A lower bound worked in full for triplet m-benzyne (C₆H₄) with C2–H1 at 2.2 Å, (4e, 4o)

The model geometry, chosen for the triplet, is planar C2v, with these bond lengths in Å: C1–C2, C2–C3 1.38; C1–C6, C3–C4 1.38; C4–C5, C5–C6 1.40; C2–H1 1.09; C4–H2, C6–H4 1.09; C5–H3 1.09. Angles: C3–C4–C5 117°, C6–C5–C4 121°, H2–C4–C5 121°. From there C2–H1 is set to 2.2 Å, the pieces moving rigidly. H is the Coulomb Hamiltonian of 4 electrons in the 4 natural orbitals of a ³B₂ CASSCF/6-31G solution, with 18 inner orbitals (9 a₁, 1 a₂, 2 b₁, 6 b₂) kept full.

Orbitals (C2v labels; main atomic weights):
1 (a₁): σ(C2–H1); C2 2p 40%, H1 1s 31%
2 (b₂): nonbonding; C1/C3 2p 84%, C1/C3 2s 10%
3 (a₁): nonbonding; C1/C3 2p 47%, H1 1s 37%
4 (a₁): σ*(C2–H1); C2 2p 35%, H1 1s 32%, C2 2s 12%

With E_pq = Σ_σ a†_pσ a_qσ, and leaving out the constant energy of the nuclei and inner orbitals, H = Σ h_pq E_pq + ½ Σ (pq|rs)(E_pq E_rs − δ_qr E_ps). The integrals below, rounded to whole millihartrees (mEh), define this finite model, whose lower bounds say nothing about the continuum. Those not related to them by permutation symmetry are zero.
h₁₁ = −1331, h₂₂ = −1056, h₃₃ = −1129, h₄₄ = −1120, h₁₃ = 27, h₁₄ = 117, h₃₄ = 8
(11|11) = 391, (22|22) = 400, (33|33) = 327, (44|44) = 420, (11|22) = 266, (11|33) = 306, (11|44) = 398, (22|33) = 313, (22|44) = 268, (33|44) = 315
(12|12) = 41, (13|13) = 85, (14|14) = 118, (23|23) = 131, (24|24) = 40, (34|34) = 88
(11|13) = 34, (11|14) = −63, (11|34) = 32, (12|23) = −72, (12|24) = 38, (13|14) = 36, (13|22) = −82, (13|33) = 8, (13|34) = 82, (13|44) = 39, (14|22) = −17, (14|33) = 24, (14|34) = 40, (14|44) = −64, (22|34) = −81, (23|24) = −71, (33|34) = 8, (34|44) = 37

Enclose its lowest triplet energy E by a trial state and a certificate short enough to check.

Energy bounds are rounded outwards (lower ones down, upper ones up), and floors on eigenvalues and the certificate's constant are rounded down. Gaps come from the printed energies.

The determinant Φ with occupations |2110⟩ and parallel open spins has E₀ = 2h₁₁ + h₂₂ + h₃₃ + (11|11) + 2(11|22) + 2(11|33) + (22|33) − (12|12) − (13|13) − (23|23) = −3256. These orthogonal functions have its spin:
E₄₁²Φ/2, with coupling to Φ (14|14) = 118, lies −2h₁₁ + 2h₄₄ − (11|11) + (44|44) − 2(11|22) − 2(11|33) + 2(22|44) + 2(33|44) + (12|12) + (13|13) − (24|24) − (34|34) = 471 above it
E₄₃E₃₁Φ, with squared norm 2 and coupling to Φ h₁₄ + (11|14) + (13|34) + (14|22) + (14|33) = 143
E₂₁E₄₂Φ, with squared norm 2 and coupling to Φ −h₁₄ − (11|14) + 2(12|24) + (13|34) − (14|22) − (14|33) = 97
On Φ and these, H − E₀ has the lower triangle [0; 118, 471; 143, −142, 692; 97, −98, −124, 504]. The coefficients 1, −0.31, −0.24, −0.23 give E ≤ −3256 − 123.4301/1.3171 ≤ −3349.71. Full CI, which is numerically exact, gives E ≤ −3352.698, so the correlation energy E₀ − E is 96.698 mEh.

On 4 electrons, H is a sum over pairs of K = (h + h′)/3 + v, where h and h′ act on the pair's two electrons and v is their repulsion. A triplet has on average 2 singlet and 4 triplet pairs. Each costs at least K's lowest eigenvalue for its spin (the D condition). The normalized pair 11 has 2×(−1331)/3 + 391 = −496.3, and 12 has (−1331 − 1056)/3 + 266 ± 41. Here are K's blocks, as rounded lower triangles, each with a floor on its eigenvalues that was proved by exact elimination.
Singlet 11, 13, 14, 22, 33, 34, 44: [−496.3; 60.8, −429.0; −33.9, 70.7, −301.0; 41.0, −101.8, 53.7, −304.0; 85.0, 24.0, 116.0, 131.0, −425.7; 50.9, 145.0, 88.0, −100.4, 15.1, −346.7; 118.0, 56.6, −35.4, 40.0, 88.0, 56.1, −326.7] ≥ −606.8
Singlet 12, 23, 24: [−488.7; −145.0, −284.3; 60.0, −149.3, −417.3] ≥ −567.0
Triplet 12, 23, 24: [−570.7; 1.0, −546.3; 16.0, −7.3, −497.3] ≥ −574.3
Triplet 13, 14, 34: [−599.0; −1.3, −537.0; 19.0, 8.0, −522.7] ≥ −603.7
So E ≥ −2×606.8 − 4×603.7 = −3628.4, a gap of 285% of the correlation energy.

Holes give the Q condition. The full shell has the Fock elements F₁₁ = −1331 + 391 + 2×266 − 41 + 2×306 − 85 + 2×398 − 118 = 756, F₂₂ = −1056 + 400 + 2×266 − 41 + 2×313 − 131 + 2×268 − 40 = 826, F₃₃ = −1129 + 327 + 2×306 − 85 + 2×313 − 131 + 2×315 − 88 = 762, F₄₄ = −1120 + 420 + 2×398 − 118 + 2×268 − 40 + 2×315 − 88 = 1016, F₁₃ = 15, F₁₄ = −116 and F₃₄ = −10, and the energy tr(h + F) = −1276. Its 4 holes have −F for h and the same repulsion, and form 2 singlet and 4 triplet pairs.
Singlet 11, 13, 14, 22, 33, 34, 44: [−113.0; 41.0, −115.0; −34.4, 71.3, −74.7; 41.0, −101.8, 53.7, −150.7; 85.0, 4.2, 116.0, 131.0, −181.0; 50.9, 144.7, 74.0, −100.4, 16.0, −189.7; 118.0, 56.6, −35.8, 40.0, 88.0, 57.0, −257.3] ≥ −375.6
Singlet 12, 23, 24: [−220.3; −159.0, −85.3; 59.7, −148.7, −306.0] ≥ −384.6
Triplet 12, 23, 24: [−302.3; 15.0, −347.3; 16.3, −6.7, −386.0] ≥ −391.2
Triplet 13, 14, 34: [−285.0; −0.7, −310.7; 19.3, −6.0, −365.7] ≥ −370.7
So E ≥ −1276 − 2×384.6 − 4×391.2 = −3610.0, a gap of 266%.

Subtracting squares first does better. Let γ_pq = ⟨E_pq⟩ and Γ_pq,rs = Σ_στ ⟨a†_pσ a†_qτ a_sτ a_rσ⟩ = Γ_qp,sr = Γ_rs,pq in a real state, so that ⟨H⟩ = Σ h_pq γ_pq + ½ Σ (pr|qs) Γ_pq,rs. ‖B‖² is ⟨B†B⟩ summed over any spin components, and P†_pq = a†_p↑a†_q↓ + a†_q↑a†_p↓ (one term if p = q).
s₁ = ‖P†₃₃ + 0.89P†₁₁ + 0.61P†₂₂ + 0.34P†₄₄‖² = 2.2798 − 0.7921γ₁₁ − 0.3721γ₂₂ − γ₃₃ − 0.1156γ₄₄ + 0.39605Γ₁₁,₁₁ + 0.18605Γ₂₂,₂₂ + 0.5Γ₃₃,₃₃ + 0.0578Γ₄₄,₄₄ + 0.5429Γ₁₁,₂₂ + 0.89Γ₁₁,₃₃ + 0.3026Γ₁₁,₄₄ + 0.61Γ₂₂,₃₃ + 0.2074Γ₂₂,₄₄ + 0.34Γ₃₃,₄₄
s₂ = ‖P†₁₃ − 0.83P†₂₂ + 0.4P†₃₄‖² = 3.0089 − γ₁₁ − 0.6889γ₂₂ − 1.16γ₃₃ − 0.16γ₄₄ − 0.8γ₁₄ + Γ₁₃,₁₃ + Γ₁₃,₃₁ + 0.34445Γ₂₂,₂₂ + 0.16Γ₃₄,₃₄ + 0.16Γ₃₄,₄₃ − 1.66Γ₁₃,₂₂ + 0.8Γ₁₃,₃₄ + 0.8Γ₁₃,₄₃ − 0.664Γ₂₂,₃₄
s₃ = ‖P†₁₁ + 0.42P†₁₃ + 0.4P†₄₄ + 0.24P†₃₄‖² = 1.628 − 1.1764γ₁₁ − 0.234γ₃₃ − 0.2176γ₄₄ − 0.84γ₁₃ − 0.2016γ₁₄ − 0.192γ₃₄ + 0.5Γ₁₁,₁₁ + 0.1764Γ₁₃,₁₃ + 0.1764Γ₁₃,₃₁ + 0.0576Γ₃₄,₃₄ + 0.0576Γ₃₄,₄₃ + 0.08Γ₄₄,₄₄ + 0.84Γ₁₁,₁₃ + 0.48Γ₁₁,₃₄ + 0.4Γ₁₁,₄₄ + 0.2016Γ₁₃,₃₄ + 0.2016Γ₁₃,₄₃ + 0.336Γ₁₃,₄₄ + 0.192Γ₃₄,₄₄
s₄ = ‖P†₂₃ − 0.96P†₁₂ − 0.31P†₂₄‖² = 4.0354 − 0.9216γ₁₁ − 2.0177γ₂₂ − γ₃₃ − 0.0961γ₄₄ + 1.92γ₁₃ − 0.5952γ₁₄ + 0.62γ₃₄ + 0.9216Γ₁₂,₁₂ + 0.9216Γ₁₂,₂₁ + Γ₂₃,₂₃ + Γ₂₃,₃₂ + 0.0961Γ₂₄,₂₄ + 0.0961Γ₂₄,₄₂ − 1.92Γ₁₂,₂₃ + 0.5952Γ₁₂,₂₄ − 1.92Γ₁₂,₃₂ + 0.5952Γ₁₂,₄₂ − 0.62Γ₂₃,₂₄ − 0.62Γ₂₃,₄₂
s₅ = ‖P†₁₄ + 0.71P†₃₃ + 0.31P†₁₃ + 0.13P†₃₄‖² = 2.7301 − 1.0961γ₁₁ − 0.6171γ₃₃ − 1.0169γ₄₄ − 0.7002γ₁₃ − 0.0806γ₁₄ − 0.8046γ₃₄ + 0.0961Γ₁₃,₁₃ + 0.0961Γ₁₃,₃₁ + Γ₁₄,₁₄ + Γ₁₄,₄₁ + 0.25205Γ₃₃,₃₃ + 0.0169Γ₃₄,₃₄ + 0.0169Γ₃₄,₄₃ + 0.62Γ₁₃,₁₄ + 0.4402Γ₁₃,₃₃ + 0.0806Γ₁₃,₃₄ + 0.62Γ₁₃,₄₁ + 0.0806Γ₁₃,₄₃ + 1.42Γ₁₄,₃₃ + 0.26Γ₁₄,₃₄ + 0.26Γ₁₄,₄₃ + 0.1846Γ₃₃,₃₄
s₆ = ‖P†₃₃ − 0.62P†₁₃ − 0.5P†₁₄ − 0.19P†₃₄‖² = 2.341 − 0.6344γ₁₁ − 1.4205γ₃₃ − 0.2861γ₄₄ + 1.05γ₁₃ − 0.2356γ₁₄ − 0.24γ₃₄ + 0.3844Γ₁₃,₁₃ + 0.3844Γ₁₃,₃₁ + 0.25Γ₁₄,₁₄ + 0.25Γ₁₄,₄₁ + 0.5Γ₃₃,₃₃ + 0.0361Γ₃₄,₃₄ + 0.0361Γ₃₄,₄₃ + 0.62Γ₁₃,₁₄ − 1.24Γ₁₃,₃₃ + 0.2356Γ₁₃,₃₄ + 0.62Γ₁₃,₄₁ + 0.2356Γ₁₃,₄₃ − Γ₁₄,₃₃ + 0.19Γ₁₄,₃₄ + 0.19Γ₁₄,₄₃ − 0.38Γ₃₃,₃₄

In ⟨H⟩ − 71.9s₁ − 53.6s₂ − 77s₃ − 50.8s₄ − 69.1s₅ − 8s₆, these coefficients change:
constant: −2.2798×71.9 − 3.0089×53.6 − 1.628×77 − 4.0354×50.8 − 2.7301×69.1 − 2.341×8 ≥ −862.93
γ₁₁: −1331 + 0.7921×71.9 + 53.6 + 1.1764×77 + 0.9216×50.8 + 1.0961×69.1 + 0.6344×8 ≈ −1002.23
γ₂₂: −1056 + 0.3721×71.9 + 0.6889×53.6 + 2.0177×50.8 ≈ −889.82
γ₃₃: −1129 + 71.9 + 1.16×53.6 + 0.234×77 + 50.8 + 0.6171×69.1 + 1.4205×8 ≈ −872.1
γ₄₄: −1120 + 0.1156×71.9 + 0.16×53.6 + 0.2176×77 + 0.0961×50.8 + 1.0169×69.1 + 0.2861×8 ≈ −1008.92
γ₁₃: 54 + 0.84×77 − 1.92×50.8 + 0.7002×69.1 − 1.05×8 ≈ 61.13
γ₁₄: 234 + 0.8×53.6 + 0.2016×77 + 0.5952×50.8 + 0.0806×69.1 + 0.2356×8 ≈ 330.09
γ₃₄: 16 + 0.192×77 − 0.62×50.8 + 0.8046×69.1 + 0.24×8 ≈ 56.81
Γ₁₁,₁₁: 195.5 − 0.39605×71.9 − 0.5×77 ≈ 128.52
Γ₁₂,₁₂: 266 − 0.9216×50.8 ≈ 219.18
Γ₁₂,₂₁: 41 − 0.9216×50.8 ≈ −5.82
Γ₁₃,₁₃: 306 − 53.6 − 0.1764×77 − 0.0961×69.1 − 0.3844×8 ≈ 229.1
Γ₁₃,₃₁: 85 − 53.6 − 0.1764×77 − 0.0961×69.1 − 0.3844×8 ≈ 8.1
Γ₁₄,₁₄: 398 − 69.1 − 0.25×8 = 326.9
Γ₁₄,₄₁: 118 − 69.1 − 0.25×8 = 46.9
Γ₂₂,₂₂: 200 − 0.18605×71.9 − 0.34445×53.6 ≈ 168.16
Γ₂₃,₂₃: 313 − 50.8 = 262.2
Γ₂₃,₃₂: 131 − 50.8 = 80.2
Γ₂₄,₂₄: 268 − 0.0961×50.8 ≈ 263.12
Γ₂₄,₄₂: 40 − 0.0961×50.8 ≈ 35.12
Γ₃₃,₃₃: 163.5 − 0.5×71.9 − 0.25205×69.1 − 0.5×8 ≈ 106.13
Γ₃₄,₃₄: 315 − 0.16×53.6 − 0.0576×77 − 0.0169×69.1 − 0.0361×8 ≈ 300.53
Γ₃₄,₄₃: 88 − 0.16×53.6 − 0.0576×77 − 0.0169×69.1 − 0.0361×8 ≈ 73.53
Γ₄₄,₄₄: 210 − 0.0578×71.9 − 0.08×77 ≈ 199.68
Γ₁₁,₁₃: 68 − 0.84×77 = 3.32
Γ₁₁,₂₂: 41 − 0.5429×71.9 ≈ 1.97
Γ₁₁,₃₃: 85 − 0.89×71.9 ≈ 21.01
Γ₁₁,₃₄: 72 − 0.48×77 = 35.04
Γ₁₁,₄₄: 118 − 0.3026×71.9 − 0.4×77 ≈ 65.44
Γ₁₂,₂₃: −144 + 1.92×50.8 ≈ −46.46
Γ₁₂,₂₄: 76 − 0.5952×50.8 ≈ 45.76
Γ₁₂,₃₂: −164 + 1.92×50.8 ≈ −66.46
Γ₁₂,₄₂: −34 − 0.5952×50.8 ≈ −64.24
Γ₁₃,₁₄: 64 − 0.62×69.1 − 0.62×8 ≈ 16.2
Γ₁₃,₂₂: −144 + 1.66×53.6 ≈ −55.02
Γ₁₃,₃₃: 16 − 0.4402×69.1 + 1.24×8 ≈ −4.5
Γ₁₃,₃₄: 164 − 0.8×53.6 − 0.2016×77 − 0.0806×69.1 − 0.2356×8 ≈ 98.14
Γ₁₃,₄₁: 72 − 0.62×69.1 − 0.62×8 ≈ 24.2
Γ₁₃,₄₃: 48 − 0.8×53.6 − 0.2016×77 − 0.0806×69.1 − 0.2356×8 ≈ −17.86
Γ₁₃,₄₄: 80 − 0.336×77 ≈ 54.13
Γ₁₄,₃₃: 164 − 1.42×69.1 + 8 ≈ 73.88
Γ₁₄,₃₄: 78 − 0.26×69.1 − 0.19×8 ≈ 58.51
Γ₁₄,₄₃: 80 − 0.26×69.1 − 0.19×8 ≈ 60.51
Γ₂₂,₃₃: 131 − 0.61×71.9 ≈ 87.14
Γ₂₂,₃₄: −142 + 0.664×53.6 ≈ −106.41
Γ₂₂,₄₄: 40 − 0.2074×71.9 ≈ 25.09
Γ₂₃,₂₄: −162 + 0.62×50.8 ≈ −130.5
Γ₂₃,₄₂: −142 + 0.62×50.8 ≈ −110.5
Γ₃₃,₃₄: 16 − 0.1846×69.1 + 0.38×8 ≈ 6.28
Γ₃₃,₄₄: 88 − 0.34×71.9 ≈ 63.55
Γ₃₄,₄₄: 74 − 0.192×77 ≈ 59.22
Sharing each, unrounded, among its equal moments gives new integrals, and a new K.
Singlet 11, 13, 14, 22, 33, 34, 44: [−411.11; 16.76, −387.57; −11.29, 29.67, −296.58; 1.97, −38.91, 53.74, −256.89; 21.01, 11.23, 52.24, 87.14, −369.13; 24.78, 95.16, 69.70, −75.24, 17.83, −252.94; 65.44, 38.27, −12.71, 25.09, 63.55, 55.26, −273.24] ≥ −437.76
Singlet 12, 23, 24: [−417.32; −46.28, −244.91; 45.78, −111.04, −334.68] ≥ −437.78
Triplet 12, 23, 24: [−405.68; −0.19, −405.31; −0.02, −0.53, −404.91] ≥ −405.85
Triplet 13, 14, 34: [−403.78; 5.47, −390.38; 2.98, 9.19, −400.01] ≥ −405.88
So E ≥ −862.93 − 2×437.78 − 4×405.88 = −3362.01, a gap of 9.6%, and with the short trial state −3362.01 ≤ E ≤ −3349.71.

What each square buys, with the weights optimized afresh each time:
square | E ≥ with those up to it | E ≥ with all but it
s₁ | −3557 | −3437.7
s₂ | −3501.3 | −3425.6
s₃ | −3459.9 | −3425.4
s₄ | −3428.9 | −3452.0
s₅ | −3369.5 | −3411.3
s₆ | −3361.8 | −3369.5

A semidefinite program over all squares of aa, a†a† and a†a (DQG) certifies −3356.67 (a gap of 4.1%, in 0.03 s). Adding T1 and T2′, the sums of two squares of cubic operators whose three-electron terms cancel, gives −3352.699 (exact but for rounding).